Handy–Bessis bounds for the asymmetric double well x⁴ − x² − 0.5x

A particle on the whole line has H = ½p² + V, with V = x⁴ − x² − 0.5x and ħ = m = 1. V has a local minimum of −0.631 at x ≈ 0.809; a local minimum of 0.0625 at x ≈ −0.500; a local maximum of 0.0681 at x ≈ −0.309. Bound the lowest level, E₀.

Bounds, including derived ones, are rounded outwards (lower ones down, upper ones up). Widths come from the printed numbers.

The lowest state has no node, so μₜ = ∫xᵗψ dx are the moments of a positive measure. For a test function h, (H − E)h = R with
  R = −0.5h″ + (x⁴ − x² − 0.5x − E)h.
At E = E₀, ∫Rψ dx = 0. Taking h = xᵗ gives
  μₜ₊₄ − μₜ₊₂ − 0.5μₜ₊₁ − Eμₜ − 0.5t(t − 1)μₜ₋₂ = 0
With μ₀ = 1, in terms of E, μ₁, μ₂ and μ₃,
  μ₄ = E + 0.5μ₁ + μ₂
  μ₅ = Eμ₁ + 0.5μ₂ + μ₃
  μ₆ = 1 + E + 0.5μ₁ + μ₂ + Eμ₂ + 0.5μ₃
  μ₇ = 0.5E + 3.25μ₁ + Eμ₁ + μ₂ + μ₃ + Eμ₃

Their Hankel matrix must be positive. For instance,
  μ₂μ₄ − μ₃² = Eμ₂ + 0.5μ₁μ₂ + μ₂² − μ₃² ≥ 0
  μ₄μ₆ − μ₅² = E + E² + 0.5μ₁ + Eμ₁ + μ₂ + 2Eμ₂ + E²μ₂ + 0.5Eμ₃ + 0.25μ₁² − E²μ₁² + μ₁μ₂ − 0.5Eμ₁μ₂ + 0.25μ₁μ₃ − 2Eμ₁μ₃ + 0.75μ₂² + Eμ₂² − 0.5μ₂μ₃ − μ₃² ≥ 0
Where that fails, some h has R > 0, which the integral above forbids at E₀. At E = −0.23,
  h = x⁴ − x³ − 6x² + 2x + 13.2
  h″ = 12x² − 6x − 12
  R = x⁸ − x⁷ − 7x⁶ + 2.5x⁵ + 19.93x⁴ + 0.77x³ − 21.58x² − 3.14x + 9.036
R is positive, with minimum 0.056 at x ≈ 0.874. As h > 0 too, the local energy E + R/h exceeds E, and E₀ > −0.23 (Barta).
At E = 0.7,
  h = x⁶ − 16x⁴ + 3x³ + 90x² − 10x − 140
  h″ = 30x⁴ − 192x² + 18x + 180
  R = x¹⁰ − 17x⁸ + 2.5x⁷ + 105.3x⁶ − 5x⁵ − 235.3x⁴ − 37.1x³ + 178x² + 68x + 8
R is positive, with minimum 1.4 at x ≈ −0.199. Here h changes sign at x ≈ −1.53 and 1.61. Kept only where h < 0, so that hR < 0, the test function is a trial state of energy below E, so E₀ < 0.7.
The table has the best bounds found as more moments are used, each with an exactly checked h. Diagonalization guides the search for E. The interval's width is relative to the first excitation energy, E₁ − E₀ ≈ 1.36.

moments up to | matrix size | E₀ | width | seconds
x⁴ | 3 | ≥ −0.64 | — | 0.02
x⁶ | 4 | ≥ −0.64 | — | 0.02
x⁸ | 5 | ≥ −0.19 | — | 0.02
x¹⁰ | 6 | [0.04, 0.60] | 0.41 | 0.02
x¹² | 7 | [0.05, 0.38] | 0.24 | 0.02
x¹⁴ | 8 | [0.229, 0.38] | 0.11 | 0.03
x¹⁶ | 9 | [0.241, 0.287] | 0.034 | 0.03
x²⁰ | 11 | [0.2625, 0.273] | 0.0077 | 0.05
x²⁴ | 13 | [0.26486, 0.2661] | 9.1×10⁻⁴ | 0.07
x²⁸ | 15 | [0.26517, 0.26538] | 1.5×10⁻⁴ | 0.1
x³² | 17 | [0.265306, 0.265330] | 1.8×10⁻⁵ | 0.2
x⁴⁰ | 21 | [0.26532177, 0.26532221] | 3.2×10⁻⁷ | 0.4

Any positive factor may multiply both the measure and the test function, which changes the recursion. With moments up to x¹⁴, and factors scaled to the diagonalized state's size:

factor | E₀ | width
exp(−0.2x²) | [0.234, 0.294] | 0.044
exp(−0.6x²) | [0.246, 0.271] | 0.018
exp(−1.5x²) | [0.258, 0.2668] | 0.0065

With the factor exp(−1.5x²),
  R = −0.5h″ + 3xh′ + (x⁴ − 5.5x² − 0.5x + 1.5 − E)h
  μₜ₊₄ − 5.5μₜ₊₂ − 0.5μₜ₊₁ + [1.5(2t + 1) − E]μₜ − 0.5t(t − 1)μₜ₋₂ = 0
At E = 0.23,
  h = x⁶ + 5x⁵ + 18x⁴ + 13x³ + 37x² + 12.7x + 29.7
  h′ = 6x⁵ + 25x⁴ + 72x³ + 39x² + 74x + 12.7
  h″ = 30x⁴ + 100x³ + 216x² + 78x + 74
  R = x¹⁰ + 5x⁹ + 12.5x⁸ − 15x⁷ − 45.23x⁶ + 13.55x⁵ + 43.56x⁴ − 4.84x³ − 8.71x² + 0.379x + 0.719
R is positive, with minimum 0.21 at x ≈ 0.370. Also h > 0, so E₀ > 0.23.
At E = 0.28,
  h = x⁸ − 2.3x⁶ − 3.4x⁵ − 10x⁴ − 9.2x³ − 25x² − 8.96x − 20.23
  h′ = 8x⁷ − 13.8x⁵ − 17x⁴ − 40x³ − 27.6x² − 50x − 8.96
  h″ = 56x⁶ − 69x⁴ − 68x³ − 120x² − 55.2x − 50
  R = x¹² − 7.8x¹⁰ − 3.9x⁹ + 27.87x⁸ + 10.65x⁷ − 40.506x⁶ − 8.508x⁵ + 24.17x⁴ + 1.756x³ − 4.755x² − 0.0962x + 0.3194
R is positive, with minimum 0.022 at x ≈ −0.378. Here h changes sign at x ≈ −1.94 and 2.55, so E₀ < 0.28.

moments up to | E₀ with this factor | width | seconds
x⁴ | ≥ −6.91 | — | 0.02
x⁶ | [−1.43, 1.62] | 2.2 | 0.03
x⁸ | [0.13, 0.69] | 0.41 | 0.03
x¹⁰ | [0.242, 0.38] | 0.10 | 0.04
x¹² | [0.242, 0.276] | 0.025 | 0.05
x¹⁴ | [0.258, 0.2668] | 0.0065 | 0.04
x¹⁶ | [0.2647, 0.2668] | 0.0015 | 0.04
x²⁰ | [0.26523, 0.265346] | 8.5×10⁻⁵ | 0.06
x²⁴ | [0.2653209, 0.2653269] | 4.4×10⁻⁶ | 0.08
x²⁸ | [0.26532161, 0.26532195] | 2.5×10⁻⁷ | 0.1

Together, these bounds put E₀ in [0.26532177, 0.26532195].

Perturbation theory about the oscillator 0.72x², whose lowest state is exp(−0.6x²), multiplies that state by 1 + h₁ + h₂ + …, with
  h₁ = (100x + 47x² − 50x⁴)/240
  h₂ = (−109000x + 337510x² − 15400x³ + 105631x⁴ − 90000x⁵ + 7700x⁶ + 22500x⁸)/1036800
Its partial sums, of the terms as rounded, compare with the best bounds on E₀ as follows.

order | energy term | sum | (sum − nearer bound)/(E₁ − E₀)
0 and 1 | 97/240 ≈ 0.404 | 0.404 | 0.10
2 | ≈ −0.326 | 0.078 | −0.14
3 | ≈ 1.095 | 1.173 | 0.67
4 | ≈ −6.722 | −5.549 | −4.3
5 | ≈ 53.053 | 47.504 | 35

Let E* be the lowest level for V = x⁴ − 0.5x² − 0.5x. With test functions exp(−1.5x²) h,
  R = −0.5h″ + 3xh′ + (x⁴ − 5x² − 0.5x + 1.5 − E)h
  μₜ₊₄ − 5μₜ₊₂ − 0.5μₜ₊₁ + [1.5(2t + 1) − E]μₜ − 0.5t(t − 1)μₜ₋₂ = 0
  μ₄ = −1.5 + E + 0.5μ₁ + 5μ₂
  μ₅ = −4.5μ₁ + Eμ₁ + 0.5μ₂ + 5μ₃
  μ₆ = −6.5 + 5E + 2.5μ₁ + 17.5μ₂ + Eμ₂ + 0.5μ₃
At E = 0.38,
  h = x⁴ + 0.7x³ + 2.4x² + 0.7x + 2.24
  h′ = 4x³ + 2.1x² + 4.8x + 0.7
  h″ = 12x² + 4.2x + 4.8
  R = x⁸ + 0.7x⁷ − 2.6x⁶ − 3.3x⁵ + 3.01x⁴ + 2.384x³ − 0.462x² − 0.336x + 0.1088
R is positive, with minimum 0.041 at x ≈ 0.253. Also h > 0, so E* > 0.38.
At E = 0.54,
  h = x⁶ − 4x⁴ − 3.5x³ − 12x² − 4x − 12.3
  h′ = 6x⁵ − 16x³ − 10.5x² − 24x − 4
  h″ = 30x⁴ − 48x² − 21x − 24
  R = x¹⁰ − 9x⁸ − 4x⁷ + 26.96x⁶ + 15.5x⁵ − 17.39x⁴ − 8.86x³ + 3.98x² + 0.81x + 0.192
R is positive, with minimum 0.15 at x ≈ 0.589. Here h changes sign at x ≈ −2.23 and 2.71, so E* < 0.54.
Moments up to x²⁸ put E* in [0.46135975, 0.46135990], and E* − E₀ in [0.19603780, 0.19603813].